Weighted Anderson clusters for a spin-(½, 3/2, ½, ½) Heisenberg strip with four sites, one triangle and one pentagon per cell

Each cell n ∈ ℤ has spins aₙ, bₙ, cₙ and dₙ of lengths ½, 3/2, ½ and ½ (ħ = 1), and

H = Σₙ [aₙ·bₙ + bₙ·cₙ + aₙ·cₙ − 0.5 (bₙ·bₙ₊₁ + cₙ·dₙ + dₙ·aₙ₊₁)].

Bound the ground-state energy per cell, e, by sharing each coupling among its copies in a finite cluster, equally and then optimally.

Gaps come from the printed, rounded bounds.

If the translates of K add up to H, then e is at least K's lowest level. All bounds are verified and rounded outwards. On the consecutive sites a₁, b₁, c₁, d₁, a₂, b₂ (written a₁…b₂), equal shares give

K = (1/2) (a₁·b₁ + a₂·b₂) + b₁·c₁ + a₁·c₁ − (1/2) (b₁·b₂ + c₁·d₁ + d₁·a₂).

The lowest sectors of K begin at −3.3442 for total spin 1 (14 multiplets), −3.090 for 2 (15), −2.677 for 3 (11) and −1.877 for 4 (5). So e ≥ −3.345.

On b₁…d₂, equal shares give

K = a₂·b₂ + (1/2) (b₁·c₁ + b₂·c₂) + a₂·c₂ − (1/2) (b₁·b₂ + d₁·a₂) − (1/4) (c₁·d₁ + c₂·d₂).

The lowest sectors of K begin at −3.344 for total spin ½ (20 multiplets), −3.285 for 3/2 (29), −3.069 for 5/2 (26) and −2.721 for 7/2 (16). So e ≥ −3.344.

The lowest multiplet has ⟨b₁·c₁⟩ = −1.18 and ⟨b₂·c₂⟩ = −1.11. To first order, moving part of a positive coupling to a copy with a higher mean raises the level. Optimizing and rounding gives

K = a₂·b₂ + 0.25 b₁·c₁ + 0.75 b₂·c₂ + a₂·c₂ − 0.5 b₁·b₂ + 0.25 c₁·d₁ − 0.75 c₂·d₂ − 0.5 d₁·a₂.

The lowest sectors of K begin at −3.3312 for total spin ½, −3.314 for 3/2, −3.144 for 5/2 and −2.574 for 7/2. So e ≥ −3.332. This cluster's −3.331 in the table below uses the shares before rounding.

Matrix-product states of bond dimension χ give e ≤ −3.106 (χ = 2), −3.154 (χ = 4), −3.172 (χ = 8), −3.176 (χ = 16), −3.177 (χ = 32) and −3.178 (χ = 48). For 10 of the 17 clusters tried, picked by their results, the table has the lower bound with equal shares, that level's total spin, and the bound with optimized shares. A gap is the distance to −3.178 as a fraction of |e| ≈ 3.178.

cluster | spins | states | equal shares | total spin | gap | optimized | gap | time
a₁…b₂ | 6 | 256 | −3.345 | 1 | 5.3% | −3.340 | 5.1% | 0.02 s
a₁…c₂ | 7 | 512 | −3.315 | ½ | 4.3% | −3.314 | 4.3% | 0.03 s
b₁…d₂ | 7 | 512 | −3.344 | ½ | 5.2% | −3.331 | 4.8% | 0.03 s
a₁…d₂ | 8 | 1024 | −3.315 | 0 | 4.3% | −3.314 | 4.3% | 0.06 s
a₁…a₃ | 9 | 2048 | −3.305 | ½ | 4.0% | −3.300 | 3.8% | 0.09 s
c₁…c₃ | 9 | 2048 | −3.305 | ½ | 4.0% | −3.300 | 3.8% | 0.08 s
d₁…d₃ | 9 | 2048 | −3.290 | ½ | 3.5% | −3.288 | 3.5% | 0.06 s
b₁…b₃ | 9 | 4096 | −3.301 | 3/2 | 3.9% | −3.269 | 2.9% | 0.1 s
a₁…b₃ | 10 | 8192 | −3.279 | 1 | 3.2% | −3.251 | 2.3% | 0.3 s
a₁…c₃ | 11 | 16384 | −3.263 | ½ | 2.7% | −3.244 | 2.1% | 1 s

So −3.244 ≤ e ≤ −3.178. The lower bound comes from the row a₁…c₃, whose shares are listed below. The cluster a₁…a₃, which cuts b₀·b₁, d₀·a₁ on the left and a₃·b₃, a₃·c₃, b₂·b₃ on the right, leaves an optimized gap of 0.122, which is 1.3 times the 0.091 of b₁…b₃, which cuts a₁·b₁, a₁·c₁, b₀·b₁ on the left and b₃·c₃, a₃·c₃, b₃·b₄ on the right. On b₁…d₂ optimizing gains 0.013. With the rest kept equal, reweighting bₙ·cₙ alone recovers 58% of the unrounded gain; cₙ·dₙ alone, under 0.1% (separate gains need not add up).

On a₁…c₃, the rounded shares below, listed from left to right, prove e ≥ −3.244. At the optimum, some state of the lowest level gives all copies of a term one mean. The means are uncertified.

term | copies' means at equal shares | new shares | common mean at the optimum | trial state
aₙ·bₙ | −1.18, −1.10, −1.16 | 0.17, 0.67, 0.16 | −1.141 | −1.134
bₙ·cₙ | −1.16, −1.10, −1.18 | 0.16, 0.67, 0.17 | −1.141 | −1.134
aₙ·cₙ | 0.25, 0.25, 0.25 | 0.33, 0.34, 0.33 | 0.250 | 0.250
bₙ·bₙ₊₁ | 1.97, 1.97 | −0.25, −0.25 | 1.960 | 1.878
cₙ·dₙ | 0.23, 0.24 | 0.02, −0.52 | 0.232 | 0.220
dₙ·aₙ₊₁ | 0.24, 0.23 | −0.52, 0.02 | 0.232 | 0.220

With coupling J on bₙ·bₙ₊₁, cₙ·dₙ and dₙ·aₙ₊₁, the cluster b₁…d₂ has these rounded best shares. The upper bounds use χ ≤ 16.

J | equal-share bound | shares of bₙ·cₙ | cₙ·dₙ | e ≥ | e ≤
−0.25 | −2.740 | 0.2, 0.8 | 0.15, −0.4 | −2.728 | −2.635
−0.75 | −3.985 | 0.25, 0.75 | 0.25, −1 | −3.974 | −3.778
−1 | −4.642 | 0.2, 0.8 | 0.35, −1.35 | −4.631 | −4.408
−1.5 | −5.981 | 0.2, 0.8 | 0.4, −1.9 | −5.972 | −5.709